The magnetization curve of a spin-½ Heisenberg strip with two sites, two triangles and three squares per cell

Each cell n ∈ ℤ has spins aₙ and bₙ of length ½ (ħ = 1), and

H = H₀ − h Sᶻ_total, with H₀ = Σₙ [aₙ·bₙ + bₙ·aₙ₊₁ + aₙ·aₙ₊₁ + aₙ·aₙ₊₂ + bₙ·bₙ₊₂].

Bound M, the ground state's Sᶻ per cell, for h ≥ 0.

Bounds on energies, M and h are rounded outwards (lower ones down, upper ones up). Widths come from the printed bounds.

Let e(h) be the ground-state energy per cell. At h = 2.8, the translates of

K = 0.5 a₁·b₁ + 0.25 a₂·b₂ + 0.25 a₃·b₃ + 0.5 b₁·a₂ + 0.5 b₂·a₃ + 0.5 a₁·a₂ + 0.5 a₂·a₃ + a₁·a₃ + b₁·b₃ − aᶻ₁ − 0.55 aᶻ₂ − 1.25 aᶻ₃ − 1.5 bᶻ₁ − 0.3 bᶻ₂ − bᶻ₃

add up to H. The lowest sectors of K begin at −1.992 for total Sᶻ = 0 (20 states), −2.1974 for 1 (15), −2.125 for 2 (6) and −1.55 for 3 (1). So e(2.8) ≥ −2.198.

Below, L ≤ e comes in the same way from clusters of up to eleven spins, with optimized weights. These are separate certificates, which are not printed, and L(2.8) = −2.007 improves on the bound from K. A matrix-product state with ⟨H₀⟩ ≤ ε and magnetization m (both rounded safely) gives e ≤ U = ε − hm, rounded up. Reversing all spins shows that M ≥ 0 for h > 0. A ground state at h is a trial state at h′, so (h′ − h)M ≤ U(h) − L(h′), and the best h′ on each side gives the last column. A cluster certificate proves M = 1 for h > 4.3998.

h | ε | m | U | L | proved M
0 | −1.2288 | 0 | −1.2288 | −1.357 | within ±0.20
0.4 | −1.22 | 0.0431 | −1.2372 | −1.372 | 0 to 0.27
0.8 | −1.184 | 0.1016 | −1.2652 | −1.409 | 0 to 0.35
1.2 | −1.0836 | 0.2046 | −1.3291 | −1.462 | 0 to 0.41
1.6 | −0.9681 | 0.2871 | −1.4274 | −1.558 | 0.04 to 0.49
2 | −0.8101 | 0.3748 | −1.5597 | −1.677 | 0.12 to 0.56
2.4 | −0.5983 | 0.4709 | −1.7284 | −1.817 | 0.22 to 0.67
2.8 | −0.3319 | 0.5735 | −1.9377 | −2.007 | 0.32 to 0.74
3.2 | −0.0375 | 0.672 | −2.1879 | −2.262 | 0.46 to 0.79
3.6 | 0.2332 | 0.7516 | −2.4725 | −2.523 | 0.58 to 0.85
4 | 0.5694 | 0.84 | −2.7906 | −2.819 | 0.66 to 0.90
4.4 | 1.25 | 1 | −3.15 | −3.15 | 1

The trial magnetization rises at every step of this grid until it saturates.

At h = 2, the rows 0.8 and 2.8 give (−1.409 + 1.5597)/1.2 ≤ M ≤ (−1.5597 + 2.007)/0.8. That interval depends on the cluster (a run of sites in the order a₁, b₁, a₂, …) as follows. The row a₁…b₃ beats the −2.198 of K on the same cluster, because K has simple weights in place of the optimal ones.

best of up to three clusters of each length, by the sum of both L | L(0.8) | L(2.8) | M(2) | width, as a part of saturation | time
a₁…b₃ | −1.748 | −2.17 | 0 to 0.77 | 77% | 0.07 s
a₁…a₄ | −1.713 | −2.142 | 0 to 0.73 | 73% | 0.1 s
a₁…b₄ | −1.705 | −2.121 | 0 to 0.71 | 71% | 0.5 s
a₁…a₅ | −1.539 | −2.042 | 0.01 to 0.61 | 60% | 0.5 s
a₁…b₅ | −1.423 | −2.03 | 0.11 to 0.59 | 48% | 2 s
first table (up to 11 spins) | −1.409 | −2.007 | 0.12 to 0.56 | 44% | 3 s

The rounded table can't prove an exactly flat plateau, but it limits how wide one can be. A state of magnetization M has ⟨H₀⟩ ≥ L + hM for every row of the first table. To be a ground state it must lie at or below every trial energy, which is possible only between the fields listed here for chosen values of M.

M | ⟨H₀⟩ ≥ | lowest h | highest h
0 | −1.357 | 0 | (−1.0836 + 1.357)/0.2046 ≤ 1.34
1/2 | −0.607 | (−0.607 + 0.9681)/(0.5 − 0.2871) ≥ 1.69 | (−0.0375 + 0.607)/(0.672 − 0.5) ≤ 3.32